Bounds on the magnetization of the t–J model on the two-leg ladder with flux π at n = 3/4

Spin-½ electrons move on an infinite one-dimensional lattice with sites A and B in each cell, and the operators c are projected so that no site is doubly occupied. Each cell's bonds, with the far end's cell offset in brackets, are of two types:
  α: A–A(1), with t = 1, J = 2; B–B(1), with t = −1, J = 2
  β (rungs): A–B, with t = 0.7, J = 0.98
Each site has three bonds.

  H = Σ_bonds [−t T_ij + J(S_i·S_j − (1/4) n_i n_j)],

with T_ij = Σ_σ (c†_iσ c_jσ + h.c.), n_i = n_i↑ + n_i↓ and S_i the spin at i. There are n = 3/4 electrons per site, or 3/2 per cell. Let m be twice the total Sᶻ per site, and e(m) the lowest energy per site at that m. How large can m be in a ground state, with and without a field term −b m?

Bounds are rounded outwards (lower ones down, upper ones up), the lines' intercepts down and trial values Φ up. Percentages come from the printed numbers, and the percentage of saturation is rounded up.

Lower bounds come from Anderson's argument. In a symmetry-averaged state equivalent terms have equal means, so one cell of H − μ Σ n_i − 2bSᶻ has the same mean as any cluster operator h with the same total coefficient for each type of term. That mean is at least the lowest level of h over all particle numbers. All sites are equivalent. Symmetries may change signs of c, so within a type a hopping on a bond of opposite t counts with a minus sign. The coefficients are optimized on the sites A0 B0 A1 B1 A2, and then on A0 B0 A1 B1 A2 B2 A3 B3 A4, in 5 s a point. Sites are named by position, so B1 is site B of cell 1. Upper bounds are from matrix-product states of bond dimension up to 56. The gap between the two is given relative to the energy 0.972 that the lowest trial state gains over uncorrelated sites, filled at random. These have energy −0.350.

At m = 1/12, with sites numbered from 1 as listed, the coefficients on five sites, at μ = −0.79 and b = 0.33, round to
  h = −1.14 T_13 + 0.21 T_24 − 0.65 T_35 − 0.17 T_12 − 0.53 T_34 + 2.02 S_1·S_3 + 0.2 S_2·S_4 + 1.78 S_3·S_5 + 0.13 S_1·S_2 + 0.85 S_3·S_4 − 0.7 n_1 n_3 − 0.09 n_2 n_4 − 0.21 n_3 n_5 − 0.075 n_1 n_2 − 0.17 n_3 n_4 + 0.25 n_1 + 0.06 n_2 + 1.22 n_3 + 0.05 n_4 − 0.18 Sᶻ_1 − 0.85 Sᶻ_3 − 0.05 Sᶻ_4 − 0.24 Sᶻ_5.
With 0, 1, 2, … electrons the lowest levels are about 0.00, −1.03, −1.67, −1.882, −1.883, −1.882. The proved minimum gives e ≥ [−1.8832 − 0.79 × 1.5 + 0.33 × 1/6]/2 ≥ −1.507.

At m = 7/12, the coefficients on five sites, at μ = −0.55 and b = 1.85, round to
  h = −1.05 T_13 + 0.35 T_24 − 0.6 T_35 − 0.24 T_12 − 0.46 T_34 + 1.23 S_1·S_3 + 1.16 S_2·S_4 + 1.61 S_3·S_5 + 0.29 S_1·S_2 + 0.69 S_3·S_4 − 0.21 n_1 n_3 + 0.22 n_2 n_4 − 1.01 n_3 n_5 − 0.055 n_1 n_2 − 0.19 n_3 n_4 − 0.24 n_1 − 0.29 n_2 + 0.77 n_3 − 0.15 n_4 + 1.01 n_5 − 0.89 Sᶻ_1 − 1.22 Sᶻ_2 − 2.8 Sᶻ_3 − 1.45 Sᶻ_4 − 1.04 Sᶻ_5.
The levels are about 0.00, −1.90, −3.162, −3.171, −3.175, −3.165. The proved minimum gives e ≥ [−3.1748 − 0.55 × 1.5 + 1.85 × 7/6]/2 ≥ −0.921. A separate certificate, not shown, has less rounded coefficients, and its own minimum over all particle numbers gives −0.918.

The table's other lower bounds, including all those on 9 sites, come from separate certificates that are not shown. Unless stated otherwise, what follows uses the better lower bound in each row. Full polarization is m = 3/4. Each certificate holds at every m, as a line of slope b below e(m).
m | lower bound, 5 sites | lower bound, 9 sites | upper bound | gap | the better bound's line
0 | −1.520 | −1.397 | −1.322 | 7.7% | −1.397
1/12 | −1.507 | −1.387 | −1.306 | 8.3% | −1.411 + 0.285m
1/4 | −1.378 | −1.289 | −1.233 | 5.8% | −1.509 + 0.878m
5/12 | −1.179 | −1.100 | −1.046 | 5.6% | −1.685 + 1.404m
1/2 | −1.056 | −0.976 | −0.928 | 4.9% | −1.763 + 1.573m
7/12 | −0.918 | −0.836 | −0.793 | 4.4% | −1.879 + 1.787m
3/4 | −0.530 | −0.516 | −0.483 | 3.4% | –
At full polarization any large enough b will do, so no line is listed.

Without a field, no line may lie above a trial energy at the ground state's m. Here the state with m = 0 reaches −1.322, so m ≤ (−1.322 + 1.509)/0.878 ≤ 0.22. That is 30% of saturation at most. By convexity and spin reversal e(0) is the minimum, so full polarization costs at least −0.516 + 1.322 = 0.806 and at most −0.483 + 1.397 = 0.914 per site. To beat the state with m = 7/12, saturation needs b ≥ (−0.516 + 0.793)/(1/6) ≥ 1.662.

In a field, m minimizes e − bm. A line a + sm and a trial value Φ of e − bm then require a + (s − b)m ≤ Φ.
  At b = 0.4 the state with m = 1/12 reaches −1.339, so m ≤ (−1.339 + 1.685)/(1.404 − 0.4) ≤ 0.35.
  At b = 0.7 the state with m = 1/4 reaches −1.408, so m ≥ (−1.408 + 1.397)/(0 − 0.7) ≥ 0.01 and m ≤ (−1.408 + 1.685)/(1.404 − 0.7) ≤ 0.40.
  At b = 1.1 the state with m = 1/4 reaches −1.508, so m ≥ (−1.508 + 1.411)/(0.285 − 1.1) ≥ 0.11 and m ≤ (−1.508 + 1.763)/(1.573 − 1.1) ≤ 0.54.
  At b = 1.4 the state with m = 5/12 reaches −1.629, so m ≥ (−1.629 + 1.509)/(0.878 − 1.4) ≥ 0.22 and m ≤ (−1.629 + 1.879)/(1.787 − 1.4) ≤ 0.65.

Convexity also brackets the field that holds a given m between chords (lower limits under 0.01 are left out):
  m = 1/12: b ≤ (−1.233 + 1.387)/(1/6) ≤ 0.93
  m = 1/4: b ≥ (−1.289 + 1.322)/0.25 ≥ 0.13 and b ≤ (−0.928 + 1.289)/0.25 ≤ 1.45
  m = 5/12: b ≥ (−1.100 + 1.233)/(1/6) ≥ 0.79 and b ≤ (−0.793 + 1.100)/(1/6) ≤ 1.85
  m = 1/2: b ≥ (−0.976 + 1.233)/0.25 ≥ 1.02 and b ≤ (−0.483 + 0.976)/0.25 ≤ 1.98
  m = 7/12: b ≥ (−0.836 + 1.046)/(1/6) ≥ 1.26 and b ≤ (−0.483 + 0.836)/(1/6) ≤ 2.12